The vorticity at which a superconducting disc nucleates in a non-uniform field

The linearized Ginzburg–Landau operator H = (−i∇ − A)² acts on the continuum disc r < 1, with ∂ψ/∂r = 0 at r = 1. The field is B = 2 − 8r², plus a line of 0.5 flux quanta at the centre, where ψ vanishes, so A_φ = 0.5/r + r − 2r³. Which angular factor e^(imφ) has the lowest level E, and what is E?

Bounds are rounded outwards (lower ones down, upper ones up). Gaps come from the printed numbers.

The enclosed flux is Φ = 0.5 + r² − 2r⁴ quanta, and sector m has the potential (m − Φ)²/r². Since −0.5 ≤ Φ ≤ 0.625, any m < −1 or m > 1 has a higher potential everywhere than the nearer of those two, and can't be lowest. Put x = r² and write the radial function as r^|m − 0.5| f(x). For f > 0 obeying the boundary conditions, a sector's lowest level lies within the range of Hf/f (Barta). When its numerator and denominator are expanded in x^j(1 − x)^(n − j), with n the larger degree, Hf/f is a weighted mean of the ratios of their coefficients. Numerical solutions suggest separating the sectors at 1.56.

m = 0: Hf = −4x f″ − 6f′ + (1 − x − 4x² + 4x³)f, with f′(1) = −(1/4)f(1).
  f = 28 − x − 3x² − x³ + x⁴, f′ = −1 − 6x − 3x² + 4x³,
  Hf/f = (34 + 31x − 72x² + 46x³ + 10x⁴ − 9x⁵ − 8x⁶ + 4x⁷)/(28 − x − 3x² − x³ + x⁴).
The ratios are 34/28 ≈ 1.21, 269/195 ≈ 1.38, 828/579 ≈ 1.43, 1341/949 ≈ 1.41, 1284/927 ≈ 1.39, 756/540 ≈ 1.40, 252/174 ≈ 1.45, 36/24 ≈ 1.50, all below 1.56.

m = −1: Hf = −4x f″ − 10f′ + (3 − 5x − 4x² + 4x³)f, with f′(1) = −(3/4)f(1).
  f = 7 − 3x, f′ = −3,
  Hf/f = (51 − 44x − 13x² + 40x³ − 12x⁴)/(7 − 3x).
The ratios are 51/7 ≈ 7.29, 160/25 ≈ 6.40, 161/33 ≈ 4.88, 86/19 ≈ 4.53, 22/4 ≈ 5.50, all above 1.56.

m = 1: Hf = −4x f″ − 6f′ − (1 − 3x + 4x² − 4x³)f, with f′(1) = −(1/4)f(1).
  f = 63 − 27x + 10x² − 4x³ + 2x⁴, f′ = −27 + 20x − 12x² + 8x³,
  Hf/f = (99 + 16x − 175x² + 250x³ − 162x⁴ + 62x⁵ − 24x⁶ + 8x⁷)/(63 − 27x + 10x² − 4x³ + 2x⁴).
The ratios are 99/63 ≈ 1.57, 709/414 ≈ 1.71, 2000/1171 ≈ 1.71, 3080/1846 ≈ 1.67, 2873/1751 ≈ 1.64, 1645/1000 ≈ 1.65, 528/319 ≈ 1.66, 74/44 ≈ 1.68, all above 1.56.

So the ground state has m = 0. Polynomials fitted to flatten Hf/f about the numerical energies, checked exactly, for it and for m = 1, which lies about 0.252 higher:
degree | E ≥ | E ≤ | m = 1 level ≥ | ≤ | E's gap/splitting | seconds
3 | 1.29 | 1.54 | 1.53 | 1.78 | 0.99 | 0.01
4 | 1.403 | 1.420 | 1.652 | 1.674 | 0.067 | 0.02
6 | 1.41167 | 1.41195 | 1.663302 | 1.663382 | 0.0011 | 0.02
8 | 1.4118047 | 1.4118072 | 1.6633397 | 1.6633431 | 9.9e-6 | 0.02

The candidate sectors' lowest levels are about 5.371 (m = −1), 1.4118 (m = 0) and 1.6633 (m = 1).

The lowest sector as B is scaled, with the flux line fixed:
factor | m | lower | upper
0.3 | 0 | 1.3349 | 1.3350
0.55 | 0 | 1.3408 | 1.3409
0.85 | 0 | 1.3794 | 1.3795
1 | 0 | 1.4118 | 1.4119
1.1 | 0 | 1.4382 | 1.4383